Which solvable potential comes closest to a sum of two powers?

In the continuum in three dimensions, H = −∇² + V(r) (ħ = 1, mass ½), with V(r) = r^(2/3) − 15/r^(2/3). With n radial nodes, bound the levels (n = 0, ℓ = 1), (n = 1, ℓ = 0), (n = 0, ℓ = 2) and (n = 1, ℓ = 1) by pointwise comparison with solvable potentials. Errors, in brackets, are relative to the kinetic energy.

Bounds are rounded outwards (lower ones down, upper ones up). Errors and the gap come from the printed numbers.

Let U be V plus the centrifugal term. If U − W ≥ c everywhere, min–max puts each level above c plus W's level, and U − W ≤ c puts it below. Each c is proved in interval arithmetic, for rounded parameters. Only some of the forms tried are listed. On each side the last is the best, leaving aside any that barely improves on a simpler one. Errors are measured from the middle of the node count's interval.

For n = 0, ℓ = 1, U = r^(2/3) − 15/r^(2/3) + 2/r², and a validated node count gives −9.7499 < E < −9.7498, with a kinetic energy near 5.86.
- The Coulomb form, W = s(s − 1)/r² − b/r, has the level −b²/(2n + 2s)². With s = 2 and b = 9.85: W = 2/r² − 9.85/r and U − W ≥ −4.234, tightest at r ≈ 0.82. Adding −(9.85/4)² ≈ −6.064 gives E ≥ −10.30 (9.4%).
- The Pöschl–Teller form, W = α²s(s − 1)/sinh²(αr) − α²b(b + 1) sech²(αr), has the level −α²(b − s − 2n)² if b > s + 2n. With α = 1.1, s = 1.49 and b = 2.89: W = 0.883421/sinh²(1.1r) − 13.602941 sech²(1.1r) and U − W ≥ −7.675, tightest at r ≈ 0.45 and 1.2. Adding −(1.1·1.4)² ≈ −2.372 gives E ≥ −10.05 (5.1%).
- From below, the search found no gain from moving s away from 2 in the Coulomb form.
- The oscillator form, W = s(s − 1)/r² + b²r², has the level b(4n + 2s + 1). With s = 2 and b = 1.99: W = 2/r² + 3.9601r² and U − W ≤ −17.797, tightest at r ≈ 1.1. Adding 1.99·5 ≈ 9.950 gives E ≤ −7.84 (33%).
- The trigonometric Rosen–Morse form, W = s(s − 1)α²/sin²(αr) − bα cot(αr), has the level −b²/(2n + 2s)² + α²(n + s)² inside a wall at π/α. With α = 0.6, s = 2.21 and b = 10.5: W = 0.962676/sin²(0.6r) − 6.3 cot(0.6r) and U − W ≤ −5.7955, tightest at r ≈ 1.2. Adding 1.326² − (10.5/4.42)² ≈ −3.8850 gives E ≤ −9.680 (1.2%).
- From above, the search found no gain from moving s away from 2 in the oscillator form.
The gap is 6.3%. This is how far the two best curves lie from U:
r | 0.33 | 0.59 | 0.95 | 1.4 | 2
probability inside r | 2% | 15% | 50% | 84% | 98%
Pöschl–Teller, below | 0.647 | 0.142 | 0.096 | 0.068 | 0.920
trigonometric Rosen–Morse, above | 0.250 | 0.043 | 0.021 | 0.008 | 0.225

For n = 1, ℓ = 0, U = r^(2/3) − 15/r^(2/3), and a validated node count gives −8.605 < E < −8.604, with a kinetic energy near 5.48.
- Pöschl–Teller, with α = 1.7, s = 0.67 and b = 3.21: W = −0.638979/sinh²(1.7r) − 39.055749 sech²(1.7r) and U − W ≥ −9.565, tightest at r ≈ 0.10 and 1.2. Adding −(1.7·0.54)² ≈ −0.843 gives E ≥ −10.41 (33%).
- Coulomb, with s = 1 and b = 9.81: W = −9.81/r and U − W ≥ −4.283, tightest at r ≈ 0.81. Adding −(9.81/4)² ≈ −6.015 gives E ≥ −10.30 (31%).
- Oscillator, with s = 1 and b = 1.1: W = 1.21r² and U − W ≤ −12.577, tightest at r ≈ 1.8. Adding 1.1·7 ≈ 7.700 gives E ≤ −4.87 (68%).
- Trigonometric Rosen–Morse, with α = 0.72, s = 1.21 and b = 8.61: W = 0.13172544/sin²(0.72r) − 6.1992 cot(0.72r) and U − W ≤ −6.992, tightest at r ≈ 0.16 and 1.5. Adding 1.5912² − (8.61/4.42)² ≈ −1.263 gives E ≤ −8.25 (6.5%).

For n = 0, ℓ = 2, U = r^(2/3) − 15/r^(2/3) + 6/r², and a validated node count gives −5.8442 < E < −5.8441, with a kinetic energy near 4.30.
- Coulomb, with s = 3 and b = 12.5: W = 6/r² − 12.5/r and U − W ≥ −1.808, tightest at r ≈ 1.4. Adding −(12.5/6)² ≈ −4.340 gives E ≥ −6.15 (7.1%).
- Pöschl–Teller, with α = 0.6, s = 2.28 and b = 4.61: W = 1.050624/sinh²(0.6r) − 9.310356 sech²(0.6r) and U − W ≥ −3.9833, tightest at r ≈ 0.91 and 2.0. Adding −(0.6·2.33)² ≈ −1.9544 gives E ≥ −5.938 (2.2%).
- Oscillator, with s = 3 and b = 1.1: W = 6/r² + 1.21r² and U − W ≤ −12.577, tightest at r ≈ 1.8. Adding 1.1·7 ≈ 7.700 gives E ≤ −4.87 (23%).
- Trigonometric Rosen–Morse, with α = 0.38, s = 3.31 and b = 13.3: W = 1.10409684/sin²(0.38r) − 5.054 cot(0.38r) and U − W ≤ −3.3706, tightest at r ≈ 0.94 and 1.9. Adding 1.2578² − (13.3/6.62)² ≈ −2.4543 gives E ≤ −5.824 (0.47%).

For n = 1, ℓ = 1, U = r^(2/3) − 15/r^(2/3) + 2/r², and a validated node count gives −5.2336 < E < −5.2335, with a kinetic energy near 4.19.
- Coulomb, with s = 2 and b = 12.5: W = 2/r² − 12.5/r and U − W ≥ −1.808, tightest at r ≈ 1.4. Adding −(12.5/6)² ≈ −4.340 gives E ≥ −6.15 (22%).
- Pöschl–Teller, with α = 0.72, s = 1.37 and b = 4.78: W = 0.26277696/sinh²(0.72r) − 14.32256256 sech²(0.72r) and U − W ≥ −4.592, tightest at r ≈ 0.45 and 2.2. Adding −(0.72·1.41)² ≈ −1.031 gives E ≥ −5.63 (9.5%).
- Oscillator, with s = 2 and b = 0.739: W = 2/r² + 0.546121r² and U − W ≤ −9.713, tightest at r ≈ 2.5. Adding 0.739·9 ≈ 6.651 gives E ≤ −3.06 (52%).
- Trigonometric Rosen–Morse, with α = 0.42, s = 2.3 and b = 11.9: W = 0.527436/sin²(0.42r) − 4.998 cot(0.42r) and U − W ≤ −3.8122, tightest at r ≈ 2.4. Adding 1.386² − (11.9/6.6)² ≈ −1.3299 gives E ≤ −5.142 (2.2%).

By these comparisons, the step from (n = 0, ℓ = 1) up to (n = 1, ℓ = 0) is between −0.7 and 1.8, which leaves their order open.